N-representability conditions along a potential curve: starting from 6 electrons in 5 orbitals of propargyl alcohol with its C2–C3 bond stretched to 1.70 Å

We compare three geometries.
A. Propargyl alcohol (C₃H₄O, SMILES C#CCO, with its heavy atoms numbered from the left), with its C2–C3 bond stretched from 1.45 to 1.70 Å. Bond lengths in Å: C1–C2 1.20.
B. Propargyl alcohol, with its C2–C3 bond stretched from 1.45 to 2.50 Å. Bond lengths in Å: C1–C2 1.20.
C. Propargyl alcohol, with its C2–C3 bond stretched from 1.45 to 3.05 Å. Bond lengths in Å: C1–C2 1.20.

We keep 6 electrons in 5 localized RHF/cc-pVDZ orbitals, and freeze the other 24. Filled in the mean field: 1 = p(O), 2 = σ(C2–C3), 3 = π(C1–C2). Empty: 4 = σ*(C2–C3), 5 = π*(C1–C2).

H = Σ h_pq E_pq + ½ Σ (pq|rs)(E_pq E_rs − δ_qr E_ps), where E_pq = a_p†a_q + b_p†b_q, and a and b annihilate up and down electrons. Our bounds are for this finite model, defined by these rounded integrals, with h_pq = h_qp, (pq|rs) = (qp|rs) = (rs|pq) and all others zero. Repulsion integrals under 3 were replaced by their mean field. All energies are in millihartree. H leaves out the nuclear repulsion and the frozen electrons' energy, which change with the geometry, so only the gaps can be compared between geometries. Each integral is given at A/B/C.
h11 = −2149/−2032/−1971, h22 = −2560/−2051/−1906, h33 = −1916/−1760/−1691, h44 = −1849/−1688/−1557, h55 = −1618/−1462/−1399, h12 = 30/9/−5, h13 = −3/−1/−1, h14 = −17/12/36, h23 = 6/8/7, h24 = −97/−137/−143, h25 = −7/−8/−6, h35 = 266/217/204, h45 = −1/0/0
(11|11) = 756/738/729, (11|22) = 266/221/194, (11|33) = 170/139/122, (11|44) = 303/327/347, (11|55) = 177/144/127, (22|22) = 646/506/486, (22|33) = 356/333/332, (22|44) = 597/415/337, (22|55) = 398/374/377, (33|33) = 480/477/475, (33|44) = 331/243/199, (33|55) = 485/482/480, (44|44) = 617/513/496, (44|55) = 369/267/219, (55|55) = 520/518/518
(12|12) = 0/4/4, (14|14) = 11/30/40, (23|23) = 17/19/20, (24|24) = 154/125/104, (25|25) = 31/36/40, (34|34) = 11/6/4, (35|35) = 134/132/131, (45|45) = 23/13/10
(11|12) = −4/3/7, (11|14) = −55/−92/−101, (11|23) = −3/−4/−3, (11|24) = −46/−58/−62, (11|25) = 4/4/3, (11|35) = −29/−21/−17, (22|12) = 7/7/9, (22|14) = 28/33/28, (22|24) = 31/76/93, (22|35) = −115/−103/−102, (33|12) = 9/12/12, (33|14) = 15/16/14, (33|24) = 85/91/88, (33|35) = 0/5/7, (44|12) = 0/−13/−17, (44|14) = 27/34/34, (44|24) = −21/−58/−74, (44|35) = −104/−64/−46, (55|12) = 10/14/14, (55|14) = 17/19/16, (55|24) = 101/109/107, (55|35) = −7/−8/−10
(12|14) = 0/−5/−8, (12|24) = 13/19/17, (12|35) = −4/−5/−5, (14|24) = 3/−4/−7, (14|35) = −7/−6/−5, (15|25) = 3/3/3, (23|25) = −22/−25/−26, (23|34) = 13/10/9, (23|45) = −18/−15/−13, (24|35) = −39/−39/−37, (25|34) = −16/−13/−11, (25|45) = 25/22/19, (34|45) = −15/−8/−5

We want one set of conditions that bounds the energy E of the lowest singlet well at all three geometries. Which are needed where? The variational 2-RDM (two-electron reduced density matrix) lower bound, or bootstrap, is a semidefinite program. Its unknowns are the one- and two-body moments (expectation values), and it minimizes ⟨H⟩ under conditions that the true state meets. The moments that it finds, the minimizer, need not be those of any state. They can be taken real, and averaged over spin rotations. We start with the sum rules ⟨N⟩ = 6, ⟨E_pq N⟩ = 6⟨E_pq⟩ and ⟨S²⟩ = 0, and with ⟨O†O⟩ ≥ 0 for every O that removes two electrons (the P condition), adds two (Q) or moves one (G). At each step we try further conditions, going on to larger ones, up to a limit, if none gains much. We shortlist them by their results, and from that list keep the cheapest that lowers the largest gap at least half as much as the best.

For orbital 1, say, α1 = a1†a1, β1 = b1†b1, α1′ = 1 − α1, n1 = E11, m1 = 2 − n1, S1 is its spin, and z1, s1 and d1 project on zero, single and double occupation. Numbers are computed in floating point unless they are called proved. Proved bounds are rounded outwards. Unproved energies and gains can be off by 1 in their last digit, as we round them so that they add up. Working uses the printed numbers, an expectation value given without working uses the unrounded moments, and a 0 may be a small number rounded.

The upper bounds come from trial states. Their main configurations are given as the number of electrons in each orbital, with their weights rounded down.
At A, the lowest singlet eigenvector is at −8275.963, with 22200 96.0%, 22002 2.4%, 20220 1.0%, 21111 0.27%, 20022 0.03%, 20202 0.02%.
At B, the lowest singlet eigenvector is at −7288.974, with 22200 93.0%, 20220 2.8%, 22002 2.4%, 21111 0.71%, 21210 0.64%, 20022 0.09%.
At C, the lowest singlet eigenvector is at −6949.847, with 22200 91.5%, 20220 2.9%, 22002 2.3%, 21210 1.8%, 21111 0.91%, 20022 0.09%.

Step 1. P, Q and G leave gaps of 2.061, 3.017 and 3.425.

We look at A. We show a few of the moments, rounded, in units of 10⁻⁴. We mostly pick ones that differ a lot from the trial state's, or that a test below depends on.
moment | meaning | trial state | minimizer
z2 | σ(C2–C3) empty | 114 | 134
m2m3 | holes in σ(C2–C3) times holes in π(C1–C2) | 42 | 131
m3n4 | holes in π(C1–C2) times electrons in σ*(C2–C3) | 44 | 131
n4n5 | electrons in σ*(C2–C3) times electrons in π*(C1–C2) | 43 | 133
E42² | a pair from σ(C2–C3) to σ*(C2–C3) | −2100 | −2231
E53² | a pair from π(C1–C2) to π*(C1–C2) | −3123 | −3232
E23E54 | electrons from π(C1–C2) to σ(C2–C3) and from σ*(C2–C3) to π*(C1–C2) | 272 | 327
Against the trial state, the minimizer changes the terms of H that move no electrons by +2.43. Among the others, it saves most on moving a pair from σ(C2–C3) to σ*(C2–C3) (−2.02), then a pair from π(C1–C2) to π*(C1–C2) (−1.45), then a pair from σ(C2–C3) to π*(C1–C2) (−0.75).
With K = n4 + n5 electrons excited, ⟨K(K − 1)⟩/⟨K⟩ would be 1 for double excitations alone. It is 1.03 in the trial state and 1.30 in the minimizer, whose excitations come in larger bunches.

To find the numbered tests, we scan thousands of simple inequalities at the minimizer, and pick a few that it breaks, favouring short ones with a large estimated gain.

Erdahl's T2 condition is ⟨O†O + OO†⟩ ≥ 0 for any sum O of products of a creator followed by two annihilators. The three-body terms cancel.
(1) This tests the amplitude for moving two electrons from π(C1–C2) and σ*(C2–C3) to σ(C2–C3) and π*(C1–C2) with the T2 operators u = b2†a2a4, v = b2†a3a5 and w = b3†a2a5, writing (u,v) for ⟨u†v + vu†⟩.
(u,u) = ⟨α2β2′α4 + α2′β2α4′⟩ = ⟨½ m2 − z2 + ⅔ S2·S4⟩ = ½(275) − 134 + ⅔(−5) ≈ 0.2
(v,v) = ⟨β2′α3α5 + β2α3′α5′⟩ = ⟨½ m3 − ¼ m2m3 + ¼ m2n5 − ¼ m3n5 + ⅓ S2·S3 + ⅓ S2·S5 + ⅓ S3·S5⟩ = ½(558) − ¼(131) + ¼(133) − ¼(1109) + ⅓(−4) + ⅓(4) + ⅓(−5) ≈ 0.6
(w,w) = ⟨α2β3′α5 + α2′β3α5′⟩ = ⟨½ m2 − ¼ m2m3 − ¼ m2n5 + ¼ m3n5 + ⅓ S2·S3 + ⅓ S2·S5 + ⅓ S3·S5⟩ = ½(275) − ¼(131) − ¼(133) + ¼(1109) + ⅓(−4) + ⅓(4) + ⅓(−5) ≈ 347
(u,v) = ⟨a3†a5†a4a2⟩ = ⟨⅙ E32E54 − ⅙ E52E34⟩ = ⅙(6) − ⅙(6) = 0
(u,w) = ⟨−a5†b2†b3a4⟩ = ⟨−⅓ E23E54 − ⅙ E53E24⟩ = −⅓(327) − ⅙(−200) ≈ −76
(v,w) = ⟨−a3†b3†b2a2⟩ = ⟨−½ E32²⟩ = −½(36) = −18
For O = 5u + v + w, (O,O) = 25(0.2) + 0.6 + 347 + 10(0) + 10(−76) + 2(−18) ≈ −443, which is impossible. The trial state gives 19.

We look at B.
moment | meaning | trial state | minimizer
d5 | π*(C1–C2) doubly occupied | 259 | 300
m3n4 | holes in π(C1–C2) times electrons in σ*(C2–C3) | 124 | 260
n4n5 | electrons in σ*(C2–C3) times electrons in π*(C1–C2) | 124 | 264
S2·S5 | spin correlation of σ(C2–C3) and π*(C1–C2) | 9 | 23
E53² | a pair from π(C1–C2) to π*(C1–C2) | −3129 | −3291
Against the trial state, the minimizer changes the terms of H that move no electrons by +4.15. Among the others, it saves most on moving a pair from π(C1–C2) to π*(C1–C2) (−2.14), then a pair from σ(C2–C3) to σ*(C2–C3) (−1.79), then a pair from σ(C2–C3) to π*(C1–C2) (−1.55).
⟨K(K − 1)⟩/⟨K⟩ is 1.26, against 1.02 in the trial state.

(2) The spin of σ(C2–C3) can couple to π*(C1–C2) only while that holds one electron, and S2·S5 is −¾ in a singlet and ¼ in a triplet. So S2·S5 ≤ ¼ s5.
⟨¼ s5 − S2·S5⟩ = ¼(35) − 23 = −14.25, which is impossible. The trial state gives 10.3.

We look at C.
moment | meaning | trial state | minimizer
d5 | π*(C1–C2) doubly occupied | 256 | 304
m3n4 | holes in π(C1–C2) times electrons in σ*(C2–C3) | 157 | 332
n4n5 | electrons in σ*(C2–C3) times electrons in π*(C1–C2) | 157 | 335
S2·S5 | spin correlation of σ(C2–C3) and π*(C1–C2) | 16 | 42
E52² | a pair from σ(C2–C3) to π*(C1–C2) | −508 | −1060
Against the trial state, the minimizer changes the terms of H that move no electrons by +5.44. Among the others, it saves most on moving a pair from σ(C2–C3) to π*(C1–C2) (−2.21), then a pair from π(C1–C2) to π*(C1–C2) (−1.95), then an electron from σ(C2–C3) to σ*(C2–C3) (−1.85).
⟨K(K − 1)⟩/⟨K⟩ is 1.18, against 0.95 in the trial state.

(3) W = S4·S5 − 3 S2·S5 vanishes unless π*(C1–C2) has an unpaired electron. If only orbital 4 has one too, W ≥ −¾, and if only 2 has, W ≥ −¾. If both have, W is −½ in the quartet and ½ ± ½√13 in the doublets. So, rounding down, W ≥ −(11/8) s5.
⟨(11/8) s5 + S4·S5 − 3 S2·S5⟩ = (11/8)(60) + (−50) − 3(42) = −93.5, which is impossible. The trial state gives 31. Mixing in 93.5/124.5 ≈ 75% of the trial state would repair it, so alone it can close at most that much of the gap.

(4) The spin of π*(C1–C2) can't pair fully with π(C1–C2) and σ*(C2–C3) at once. They have spin j ≤ 1, and its product with a spin ½ is at least −(j + 1)/2. So S5·(S3 + S4) ≥ −s5.
⟨s5 + S3·S5 + S4·S5⟩ = 60 + (−37) + (−50) = −27, which is impossible. The trial state gives 9.7.

T1 is like T2, but for products of three annihilators. T2′ extends T2 by letting each of its two squares add its own single annihilators, on any of the same orbitals, to O. Braces limit O to some orbitals. Three sets in braces give the orbitals for each of O's three factors. Doublet or quartet limits O to that spin. We can ask that a few orbitals have a positive reduced density matrix, with only the electron numbers and spins that the other orbitals can complete. Its higher moments are new unknowns, shared with any other condition on those orbitals.
A condition's cost is its number of Lagrange multipliers: one for an equation or inequality, and r(r + 1)/2 for each spin block with r rows, which makes 1000 for P, Q and G. Its gain is the rise in the bound when we add it and solve again.
To search for good orbitals for a type of condition, we estimate the gains of many choices at one geometry, solve with up to three of the most promising, and list the best at that geometry. Other candidates may just take the orbitals of a numbered test. In all we solve with 22 conditions, and list 12.
condition | cost | gain at A | gain at B | gain at C | largest gap
(3) alone | 1 | 0.046 | 0.202 | 0.420 | 3.005
(1) with any coefficients | 6 | 1.336 | 0.907 | 0.539 | 2.886
density matrix of {2,5} | 15 | 0.056 | 0.230 | 0.473 | 2.952
(4) for every choice of orbitals | 30 | 0.045 | 0.197 | 0.387 | 3.038
T1 on {2,3,5} | 37 | 0.454 | 0.703 | 0.920 | 2.505
quartet T2 on {3,4,5} | 45 | 0.502 | 0.980 | 1.247 | 2.178
(3) for every choice of orbitals | 60 | 0.051 | 0.209 | 0.439 | 2.986
T2′ on {2,5} | 81 | 0.054 | 0.180 | 0.363 | 3.062
density matrix of {2,3,5} | 91 | 1.026 | 1.704 | 2.055 | 1.370
T1 on {2,3}{4,5}{2,3,5} | 115 | 1.614 | 2.212 | 2.446 | 0.979
(1) for every choice of orbitals | 120 | 1.133 | 0.827 | 0.567 | 2.858
T1 on {3,5}{4,5}{2,3,4} | 130 | 1.638 | 2.313 | 2.403 | 1.022
We keep quartet T2 on {3,4,5}, and the gaps become 1.559, 2.037 and 2.178.

Step 2. The largest gap is at C.
moment | meaning | trial state | minimizer
d4 | σ*(C2–C3) doubly occupied | 315 | 350
m2m3 | holes in σ(C2–C3) times holes in π(C1–C2) | 154 | 311
n4n5 | electrons in σ*(C2–C3) times electrons in π*(C1–C2) | 157 | 321
E42 | an electron from σ(C2–C3) to σ*(C2–C3) | −1547 | −1570
E42n4 | an electron from σ(C2–C3) to σ*(C2–C3), times electrons in σ*(C2–C3) | 356 | 397
⟨K(K − 1)⟩/⟨K⟩ is 1.17, against 0.95 in the trial state.

(5) This tests the amplitude for moving two electrons from π(C1–C2) and σ*(C2–C3) to σ(C2–C3) and π*(C1–C2) with the T2 operators u = b4†a2a4, v = b2†a2a4 and w = b5†a3a4.
(u,u) = ⟨α2α4β4′ + α2′α4′β4⟩ = ⟨½ n4 − d4 + ⅔ S2·S4⟩ = ½(971) − 350 + ⅔(−175) ≈ 18.8
(v,v) = ⟨α2β2′α4 + α2′β2α4′⟩ = ⟨½ m2 − z2 + ⅔ S2·S4⟩ = ½(965) − 335 + ⅔(−175) ≈ 31
(w,w) = ⟨α3α4β5′ + α3′α4′β5⟩ = ⟨½ n4 − ¼ m3n4 + ¼ m3n5 − ¼ n4n5 + ⅓ S3·S4 + ⅓ S3·S5 + ⅓ S4·S5⟩ = ½(971) − ¼(313) + ¼(1191) − ¼(321) + ⅓(29) + ⅓(−34) + ⅓(−54) ≈ 605
(u,v) = ⟨b4†b2α2′ − b4†b2α4⟩ = ⟨−½ E42n4 + ½ E42m2⟩ = −½(397) + ½(379) = −9
(u,w) = ⟨−a2†b5†b4a3⟩ = ⟨−⅓ E23E54 − ⅙ E53E24⟩ = −⅓(647) − ⅙(−422) ≈ −145
(v,w) = ⟨−a2†b5†b2a3⟩ = ⟨⅙ E53m2 − ⅓ E52E23⟩ = ⅙(−243) − ⅓(35) ≈ −52
For O = 4u + 2v + w, (O,O) = 16(18.8) + 4(31) + 605 + 16(−9) + 8(−145) + 4(−52) ≈ −482, which is impossible. The trial state gives 104.

We solve with 15 conditions, and list 7.
condition | cost | gain at A | gain at B | gain at C | largest gap
quartet T2 on {1,2} | 3 | 0.000 | 0.000 | 0.000 | 2.178
(5) with any coefficients | 6 | 1.010 | 0.840 | 0.479 | 1.699
density matrix of {1,2} | 15 | 0.000 | 0.000 | 0.002 | 2.176
T1 on {2,4,5} | 37 | 0.126 | 0.100 | 0.035 | 2.143
T2 on {2,4}†{3,5}{3,5} | 39 | 0.984 | 0.841 | 0.623 | 1.555
T2 on {2,4,5}†{4}{2,3} | 99 | 1.010 | 0.840 | 0.479 | 1.699
T1 on {2,4}{3,4,5}{3,4,5} | 130 | 1.276 | 1.451 | 1.284 | 0.894
We keep T1 on {2,4}{3,4,5}{3,4,5}, and the gaps become 0.283, 0.586 and 0.894.

Step 3. The largest gap is at C.
moment | meaning | trial state | minimizer
m1 | holes in p(O) | 20 | 32
n5 | electrons in π*(C1–C2) | 616 | 649
m2n4 | holes in σ(C2–C3) times electrons in σ*(C2–C3) | 1506 | 1518
E32² | a pair from σ(C2–C3) to π(C1–C2) | 88 | 111
E42E53 | electrons from σ(C2–C3) to σ*(C2–C3) and from π(C1–C2) to π*(C1–C2) | 1246 | 1331

(6) This tests the amplitude for moving an electron from σ(C2–C3) to σ*(C2–C3) with the T2 operators u = b3†a2a4, v = b2†a2a3 and w = b2†a3a4.
(u,u) = ⟨α2β3′α4 + α2′β3α4′⟩ = ⟨½ m2 − ¼ m2m3 − ¼ m2n4 + ¼ m3n4 + ⅓ S2·S3 + ⅓ S2·S4 + ⅓ S3·S4⟩ = 9
(v,v) = ⟨α2β2′α3 + α2′β2α3′⟩ = ⟨½ m2 − z2 + ⅔ S2·S3⟩ = 100
(w,w) = ⟨β2′α3α4 + β2α3′α4′⟩ = ⟨½ m3 − ¼ m2m3 + ¼ m2n4 − ¼ m3n4 + ⅓ S2·S3 + ⅓ S2·S4 + ⅓ S3·S4⟩ = 540
(u,v) = ⟨−a4†b2†b3a3⟩ = ⟨−½ E23E43⟩ = 7
(u,w) = ⟨−a3†b3†b2a2⟩ = ⟨−½ E32²⟩ = −56
(v,w) = ⟨−a4†a2β2′ + a4†a2α3′⟩ = ⟨−½ E42m2 + ⅙ E42m3 + ⅙ E43E32⟩ = −205
For O = 10u + 5v + 3w, (O,O) = 100(9) + 25(100) + 9(540) + 100(7) + 60(−56) + 30(−205) = −550, which is impossible. The trial state gives 240.

We solve with 22 conditions, and list 10.
condition | cost | gain at A | gain at B | gain at C | largest gap
(6) with any coefficients | 6 | 0.000 | 0.000 | 0.020 | 0.874
density matrix of {1,2} | 15 | 0.000 | 0.000 | 0.000 | 0.894
quartet T2 on {2,3,5} | 45 | 0.007 | 0.023 | 0.047 | 0.847
density matrix of {2,4,5} | 91 | 0.029 | 0.048 | 0.047 | 0.847
density matrix of {2,3,5} | 91 | 0.022 | 0.078 | 0.169 | 0.725
density matrix of {2,3,4} | 91 | 0.028 | 0.049 | 0.088 | 0.806
T2 on {2,3}†{2,3}{2,4} | 126 | 0.008 | 0.000 | 0.020 | 0.874
T1 on {2,3}{3,5}{1,2,5} | 130 | 0.038 | 0.090 | 0.140 | 0.754
T1 on {2,3,4,5} | 220 | 0.068 | 0.109 | 0.255 | 0.639
T2′ on {2,4}†{2,4}{3,5} | 336 | 0.060 | 0.104 | 0.154 | 0.740
We keep the density matrix of {2,3,5}, and the gaps become 0.261, 0.508 and 0.725.

Step 4. The largest gap is at C.
moment | meaning | trial state | minimizer
m1 | holes in p(O) | 20 | 29
m3 | holes in π(C1–C2) | 602 | 621
n5 | electrons in π*(C1–C2) | 616 | 639
E53² | a pair from π(C1–C2) to π*(C1–C2) | −3095 | −3128
E42E53 | electrons from σ(C2–C3) to σ*(C2–C3) and from π(C1–C2) to π*(C1–C2) | 1246 | 1337

We solve with 16 conditions, and list 7.
condition | cost | gain at A | gain at B | gain at C | largest gap
quartet T2 on {2,3,4} | 45 | 0.000 | 0.011 | 0.014 | 0.711
density matrix of {2,4,5} | 91 | 0.045 | 0.087 | 0.146 | 0.579
T1 on {2,4}{1,4,5}{2,3,4} | 259 | 0.043 | 0.081 | 0.194 | 0.531
quartet T2 on {2,3,4,5} | 300 | 0.085 | 0.169 | 0.230 | 0.495
T2 on {2,3,5}†{2,4}{2,4,5} | 345 | 0.008 | 0.058 | 0.085 | 0.640
all of T1 | 875 | 0.185 | 0.299 | 0.454 | 0.271
T2′ on {2,3,4,5}†{4,5}{2,4,5} | 898 | 0.036 | 0.132 | 0.189 | 0.536
We keep quartet T2 on {2,3,4,5}, and the gaps become 0.176, 0.339 and 0.495.

Step 5. The largest gap is at C.
moment | meaning | trial state | minimizer
m1 | holes in p(O) | 20 | 28
n5 | electrons in π*(C1–C2) | 616 | 632
m1n4 | holes in p(O) times electrons in σ*(C2–C3) | 36 | 50
E53 | an electron from π(C1–C2) to π*(C1–C2) | −415 | −417
E42E53 | electrons from σ(C2–C3) to σ*(C2–C3) and from π(C1–C2) to π*(C1–C2) | 1246 | 1299

We solve with 12 conditions, and list 4.
condition | cost | gain at A | gain at B | gain at C | largest gap
density matrix of {1,2,4} | 91 | 0.017 | 0.023 | 0.074 | 0.421
quartet T2 on {1,2,3,4} | 300 | 0.047 | 0.029 | 0.051 | 0.444
T2′ on {1,2,4} | 606 | 0.000 | 0.000 | 0.004 | 0.491
all of T1 | 875 | 0.102 | 0.141 | 0.235 | 0.260
We keep all of T1, and the gaps become 0.074, 0.198 and 0.260.

The non-parallelity error, the largest gap less the smallest, has gone from 1.364 to 0.186. For comparison, P, Q and G would leave 0.087, 0.238 and 0.314 with all of T1 at a cost of 875, or 0.008, 0.040 and 0.065 with all of T2′ at a cost of 10455.

For the conditions that we kept, the Lagrange multipliers write H as a constant plus terms with nonnegative expectation values (a sum-of-squares certificate, too long to print). Rounding them and the trial states, checking in exact arithmetic and rounding the result outwards proves −8276.037 ≤ E(A) ≤ −8275.962, −7289.173 ≤ E(B) ≤ −7288.974 and −6950.107 ≤ E(C) ≤ −6949.846.
Evaluating the certificate in the trial state shows where the remaining gap at C is, rounded so as to add up: 0.023 in Q, 0.151 in G, 0.031 in the density matrix of {2,3,5}, 0.003 in quartet T2 on {2,3,4,5} and 0.052 in all of T1. The other conditions have under 0.001 each.